The third heavy-hole miniband of a GaAs/AlGaAs superlattice with eight layers in 20.5 nm

At zero in-plane momentum, a heavy hole's envelope u(z) has H = −(d/dz) p (d/dz) + V, with p = (38.1/m) meV nm² for a relative mass m. These model layers repeat without end:

layer | material | d (nm) | V (meV) | m
1 | Al0.2Ga0.8As | 2 | 100 | 0.37
2 | GaAs | 3.5 | 0 | 0.35
3 | Al0.2Ga0.8As | 1 | 100 | 0.37
4 | GaAs | 4 | 0 | 0.35
5 | Al0.2Ga0.8As | 2 | 100 | 0.37
6 | GaAs | 3 | 0 | 0.35
7 | Al0.2Ga0.8As | 1.5 | 100 | 0.37
8 | GaAs | 3.5 | 0 | 0.35

Enclose miniband 3 for all Bloch vectors, in meV.

All bounds are rounded outwards (lower ones down, upper ones up). Widths, gaps and percentages come from the printed bounds.

A free (Neumann) cut lets u jump, so it can only lower the levels. A hard (Dirichlet) one forces u = 0, and can only raise them. Neither leaves any dependence on the Bloch vector. Cutting all eight interfaces leaves boxes with levels V + p(jπ/d)², from j = 0 if free and j = 1 if hard. Here p ≈ 102.97, 108.857, 102.97, 108.857, 102.97, 108.857, 102.97, 108.857 and pπ²/d² ≈ 254.1, 87.70, 1016, 67.15, 254.1, 119.4, 451.7, 87.70. Rounded outwards, the free levels start 0, 0, 0, 0 and the hard ones 68, 88, 88, 120.

Cutting through the middles of layers 1, 3, 5 and 7 leaves four wells.

between layers | lowest free levels ≥ | lowest hard levels ≤
1 and 3 | 21.7, 93.2 | 46.5, 184.3
3 and 5 | 18.8, 80.4 | 38.2, 151.7
5 and 7 | 28.1 | 53.2
7 and 1 | 24.1, 93.7 | 43.1, 170.7

Sorted, these put miniband 3 in [24.1, 46.5] and miniband 4 above 28.1, which doesn't separate them.

Each level is certified by a count. A layer's solution with end values u and w gives ⟨H − E⟩ = a(u² + w²) − 2buw, where q = √(|E − V|/p), a = pq cot qd and b = pq/sin qd (hyperbolic if E < V). Adding these forms gives an exact Schur complement, a cyclic matrix in which neighbouring interfaces couple by −b (the last by +b if u is antiperiodic). So the levels below E number Σ ⌊qd/π⌋, over layers with E > V, plus that matrix's negative pivots (Wittrick–Williams).

By Floquet theory the bottom of miniband 3 is the third periodic level. At E = 34.9, with p and q unrounded in the later columns:

layer | E − V | q | qd | a | b
1 | −65.1 | 0.7951 | 1.590 | 88.977 | 34.833
2 | 34.9 | 0.5662 | 1.982 | −26.860 | 67.235
3 | −65.1 | 0.7951 | 0.795 | 123.810 | 92.873
4 | 34.9 | 0.5662 | 2.265 | −51.295 | 80.189
5 | −65.1 | 0.7951 | 1.590 | 88.977 | 34.833
6 | 34.9 | 0.5662 | 1.699 | −7.924 | 62.144
7 | −65.1 | 0.7951 | 1.193 | 98.478 | 54.721
8 | 34.9 | 0.5662 | 1.982 | −26.860 | 67.235

From the interface before layer 1, the diagonal is 62.117, 62.117, 96.950, 72.515, 37.682, 81.053, 90.554, 71.618 and the corner entry −67.235. These rounded entries have pivots 62.1, 42.6, −9.2, 1009, 31.3, 42.3, −0.74, 586, of the same signs as the exact ones, so the count is 0 + 2 = 2 and the bottom is above 34.9.

The top of miniband 3 is the third antiperiodic level. At E = 39:

layer | E − V | q | qd | a | b
1 | −61 | 0.7697 | 1.539 | 86.902 | 35.644
2 | 39 | 0.5986 | 2.095 | −37.666 | 75.261
3 | −61 | 0.7697 | 0.770 | 122.546 | 93.468
4 | 39 | 0.5986 | 2.394 | −70.310 | 95.859
5 | −61 | 0.7697 | 1.539 | 86.902 | 35.644
6 | 39 | 0.5986 | 1.796 | −14.904 | 66.840
7 | −61 | 0.7697 | 1.155 | 96.742 | 55.477
8 | 39 | 0.5986 | 2.095 | −37.666 | 75.261

From the interface before layer 1, the diagonal is 49.236, 49.236, 84.880, 52.236, 16.592, 71.998, 81.838, 59.076 and the corner entry 75.261. These rounded entries have pivots 49.2, 23.4, −157, 108, −68.5, 90.5, 32.5, −0.85, of the same signs as the exact ones, so the count is 0 + 3 = 3 and the top is below 39.

Bisecting on the same count gives the levels for each choice of cut:

cut at | bottom ≥ | top ≤ | excess over the last row's width | time
every interface | 0 | 88 | 2106% | –
every barrier | 24.1 | 46.5 | 461% | 0.3 s
middle of layer 1 only | 33.89 | 39.82 | 49% | 62 ms on average
middle of layer 2 only | 33.70 | 42.88 | 130% | –
middle of layer 3 only | 29.8 | 40.4 | 166% | –
middle of layer 4 only | 29.6 | 42.5 | 223% | –
middle of layer 5 only | 34.97 | 39.69 | 18% | –
middle of layer 6 only | 34.45 | 39.05 | 15% | –
middle of layer 7 only | 31.60 | 41.02 | 136% | –
middle of layer 8 only | 30.3 | 40.6 | 158% | –
no cut | 34.99 | 38.98 | – | 63 ms

The free cut in layer 3 loses about 5.2 at the bottom. Adding γu² just after it and subtracting γu² just before it changes nothing in the uncut crystal, but makes the bound 34.00 at γ = −110, 34.99 at γ = −210 and 34.27 at γ = −420 meV nm. These γ are chosen from the uncut crystal's edge state, as about half, once and twice its p(du/dz)/u ≈ −212 there.

With no cut, the bottom is also at most 35.00 and the top at least 38.97, so the width lies in [3.97, 3.99]. Miniband 2 ends in [29.28, 29.29], so the gap below lies in [5.70, 5.72]. Miniband 4 starts in [42.88, 42.89], so the gap above lies in [3.90, 3.92].